Casimir bounds for Mn₁₀ as a three-armed dendrimer

All 10 sites are Mn³⁺ (s = 2). H = Σ J Sᵢ·Sⱼ over 9 bonds (model values, cm⁻¹):
J = 10 on 2–5, 2–6, 3–7, 3–8, 4–9, 4–10
J = −4 on 1–2, 1–3, 1–4
Bound E₀, the lowest of its 9,765,625 energies, by splitting H into solvable pieces.

Bounds are rounded outwards (lower ones down, upper ones up). Gaps, the slack and its shares come from the printed numbers.

If H is a sum of pieces, E₀ is at least the sum of their lowest eigenvalues. S(A) sums the spins on the sites A, so S(A)² = Σ s(s+1) + 2Σ Sᵢ·Sⱼ. Two such spins of sizes a and b, coupled to c (written a ⊗ b → c), have S(A)·S(B) = [c(c+1) − a(a+1) − b(b+1)]/2. Images are under the 48 symmetries generated by (9 10), (7 8), (3 4)(7 9)(8 10), (5 6) and (2 3)(5 7)(6 8).

Minimizing each bond, E₀ ≥ −3×4×2×2 − 6×10×2×(2 + 1) = −408. That would need S₂·S(5,6) = −2×6 = −12, below its minimum −10.

A star is a site with some of its neighbours. A linear program shares the couplings among stars:
  10 S₂·S(5,6) ≥ −10×2×(4 + 1) = −100; likewise S₃·S(7,8) and S₄·S(9,10)
  −4 S₁·S₂ ≥ −4×2×2 = −16; likewise S₁·S₃ and S₁·S₄
So E₀ ≥ −3×100 − 3×16 = −348.

Any state's mean energy bounds E₀ from above. A collinear state with 5…10 down satisfies every bond and gives −6×40 − 3×16 = −288. In a coupled state Sᵢ acts as gᵢS(A) (projection theorem), with g = 1 at first. Joining A to B adds the energy K times the product S(A)·S(B), where K = Σ J gᵢgⱼ over the bonds between them:
  Align S(5,6) to 4: g = 1/2.
  Align S(7,8) to 4: g = 1/2.
  Align S(9,10) to 4: g = 1/2.
  S₄ with S(9,10), 2 ⊗ 4 → 2: product (6 − 6 − 20)/2 = −10, K = 2×10×(1/2) = 10, energy −100; g scales by (6 − 10)/6 = −2/3 and 5/3.
  S₂ with S(5,6), 2 ⊗ 4 → 2: product (6 − 6 − 20)/2 = −10, K = 2×10×(1/2) = 10, energy −100; g scales by (6 − 10)/6 = −2/3 and 5/3.
  S₃ with S(7,8), 2 ⊗ 4 → 2: product (6 − 6 − 20)/2 = −10, K = 2×10×(1/2) = 10, energy −100; g scales by (6 − 10)/6 = −2/3 and 5/3.
  S(2,5,6) with S(3,7,8), 2 ⊗ 2 → 4: product (20 − 6 − 6)/2 = 4, K = 0, energy 0; g scales by 1/2 and 1/2.
  S(2,3,5,6,7,8) with S(4,9,10), 4 ⊗ 2 → 6: product (42 − 20 − 6)/2 = 8, K = 0, energy 0; g scales by (20 + 8)/42 = 2/3 and 1/3.
  S₁ with S(2…10), 2 ⊗ 6 → 4: product (20 − 6 − 42)/2 = −14, K = −3×4×(−2/9) = 8/3, energy −112/3.
So E₀ ≤ −3×100 − 112/3 = −1012/3, with S = 4.

method | certified E₀ | relative gap to −340.11
9 bonds | ≥ −408.00 | 20%
+ 16 stars | ≥ −348.00 | 2.3%
+ mixtures of S(A)², S(B)², S(A)·S(B) (0.2 s) | ≥ −348.00 | 2.3%
SDP, ⟨O†O⟩ ≥ 0 for O linear in the spins (7 moments, <0.1 s) | ≥ −432.01 | 27%
SDP, O quadratic (86 moments, 0.2 s) | ≥ −340.35 | 0.071%
collinear | ≤ −288.00 | 15%
coupled | ≤ −337.33 | 0.82%
matrix-product state (80 multiplets kept, S = 4, 2 s) | ≤ −340.11 | 0

Uncertified ⟨Sᵢ·Sⱼ⟩, averaged over images, in the matrix-product state (coupled state in brackets): 3.50 (3.11) on 1–2, −4.97 (−5.00) on 2–5. The last split's slack, −340.11 + 348 = 7.89, divides among its pieces by how far their means in that state (from unrounded correlations) exceed their minima:
piece | mean | minimum | share with images
−4 S₁·S₂ | −14.02 | −16 | 75%
10 S₂·S(5,6) | −99.36 | −100 | 24%
Rounding makes the shares total 99%.